The scattering length of the potential r e^(−r) + e^(−2r) in the s wave, bounded by its Born series

In the continuum in three dimensions, H = −∇² + g v(r) (ħ = 1, mass ½), with v(r) = r e^(−r) + e^(−2r). At zero energy and ℓ = 0 the radial function R approaches 1 − a/r. How tightly do N Born terms confine a at g = −0.5 and g = 4, and what changes with v multiplied by e^(−r)?

Bounds are rounded outwards (lower ones down, upper ones up), as is the limit on the eigenvalues x, but coefficients in formulas go to the nearest. Percentages, except shares of μ, come from the printed numbers.

Expand r R = Σ(−g)ⁿfₙ from the free solution f₀ = r. Later orders are bounded and solve −fₙ₊₁″ = v fₙ with fₙ₊₁(0) = 0. Then a = m₀g − m₁g² + m₂g³ − …, with mₙ = fₙ₊₁(∞).

v f₀ = r²e^(−r) + r e^(−2r)
f₁ = 25/4 − (6 + 4r + r²)e^(−r) − (1/4 + r/4)e^(−2r)
m₀ = 25/4 = 6.25
v f₁ = 25r e^(−r)/4 + (25/4 − 6r − 4r² − r³)e^(−2r) − (6 + 17r/4 + 5r²/4)e^(−3r) − (1/4 + r/4)e^(−4r)
f₂ = 31847/3456 − (25/2 + 25r/4)e^(−r) + (35/16 + 37r/8 + 7r²/4 + r³/4)e^(−2r) + (29/27 + 71r/108 + 5r²/36)e^(−3r) + (3/128 + r/64)e^(−4r)
m₁ = 31847/3456 ≈ 9.214988
m₂ ≈ 14.56823, m₃ ≈ 23.24263, m₄ ≈ 37.13587, m₅ ≈ 59.34830, m₆ ≈ 94.85085

These are moments of a positive measure μ on the eigenvalues x of the Birman–Schwinger kernel K = √v (−∇²)⁻¹ √v, and a = ∫ g dμ/(1 + gx). Here Tr K = 9/4 = 2.25 and Tr K² = 2291/864 ≈ 2.6516, which exceeds each x², so 0 < x < 1/0.61. For g > −0.61, Jensen's inequality for dμ shows that (25g/4)/(1 + 31847g/21600) is below a for repulsion and above it for attraction. For x dμ it gives a ≤ 25g/4 − (31847g²/3456)/(1 + 1.58093g). For (1 − 0.61x)dμ, whose mean is (m₁ − 0.61m₂)/(m₀ − 0.61m₁) ≈ 0.522165, it gives a ≥ 0.922782g/(1 + 0.522165g) + 5.32722g/(1 + 100g/61). With m₀m₂ − m₁² ≈ 6.1354, m₀m₃ − m₁m₂ ≈ 11.020 and m₁m₃ − m₂² ≈ 1.9472, the two-point Gauss rule sharpens the first formula to (25g/4 + 2.01113g²)/(1 + 1.79618g + 0.317365g²). Decimals are shown rounded, while these formulas, the Born sums and the bounds use unrounded ones. The tables use such rules for N moments, fixing nodes at the ends of the range as needed (Radau, Lobatto), and gaps are relative to a as found by direct integration.

At g = −0.5 the sector has no bound state, since 0.5 < 0.61:
N | Born sum | lower | upper | gap
1 | −3.125 | −17.4 | −3.1 | 99%
2 | −5.429 | −16.0 | −11.8 | 29%
3 | −7.250 | −15.40 | −14.11 | 8.9%
4 | −8.702 | −14.99 | −14.467 | 3.6%
5 | −9.863 | −14.524 | −14.47845 | 0.31%
6 | −10.79 | −14.4811 | −14.4789439 | 0.015%
Direct integration (uncertified) gives −14.4789523, so the four-term sum misses by 40% and the Gauss rule by 0.083%.

At g = 4 the series diverges, its radius being below m₀/m₁ ≈ 0.6782:
N | Born sum | lower | upper | gap
1 | 25.00 | 3.30 | 25.0 | 498%
2 | −122.4 | 3.62 | 5.50 | 43%
3 | 809.9 | 4.01 | 4.87 | 20%
4 | −5140 | 4.311 | 4.70 | 8.9%
5 | 32890 | 4.320 | 4.371 | 1.2%
6 | −210200 | 4.3572 | 4.369 | 0.27%
7 | 1344000 | 4.35742 | 4.35845 | 0.024%
Direct integration (uncertified) gives 4.35830, so the upper bound has 88% of the slack at N = 4.

With v multiplied by e^(−r):
v f₀ = r²e^(−2r) + r e^(−3r)
f₁ = 97/216 − (3/8 + r/2 + r²/4)e^(−2r) − (2/27 + r/9)e^(−3r)
m₀ = 97/216 ≈ 0.4490741
v f₁ = 97r e^(−2r)/216 + 97e^(−3r)/216 − (3r/8 + r²/2 + r³/4)e^(−4r) − (3/8 + 31r/54 + 13r²/36)e^(−5r) − (2/27 + r/9)e^(−6r)
f₂ = 7941667/77760000 − (97/864 + 97r/864)e^(−2r) − 97e^(−3r)/1944 + (15/512 + 37r/512 + 7r²/128 + r³/64)e^(−4r) + (3733/135000 + 233r/6750 + 13r²/900)e^(−5r) + (1/324 + r/324)e^(−6r)
m₁ = 7941667/77760000 ≈ 0.1021305
m₂ ≈ 0.02518173, m₃ ≈ 0.006280751
Now Tr K = 13/36 ≈ 0.36111 and Tr K² = 169333/2592000 ≈ 0.065329, so 0 < x < 1/3.9. For g > −3.9, 0.0726552g/(1 + 0.0772529g) + 0.376419g/(1 + 10g/39) ≤ a ≤ 97g/216 − 0.102130g²/(1 + 0.246564g). At g = −0.5 that is −0.2536745 ≤ a ≤ −0.2536600, around the integrated −0.253665981, a gap of 0.0057% instead of 8.9%. The Gauss rule (97g/216 + 0.0250987g²)/(1 + 0.283315g + 0.00835793g²) gives a ≤ −0.253665952. Numerically, the largest x is 1/4.000 instead of 1/0.6257, and its share of μ 89% instead of 91%.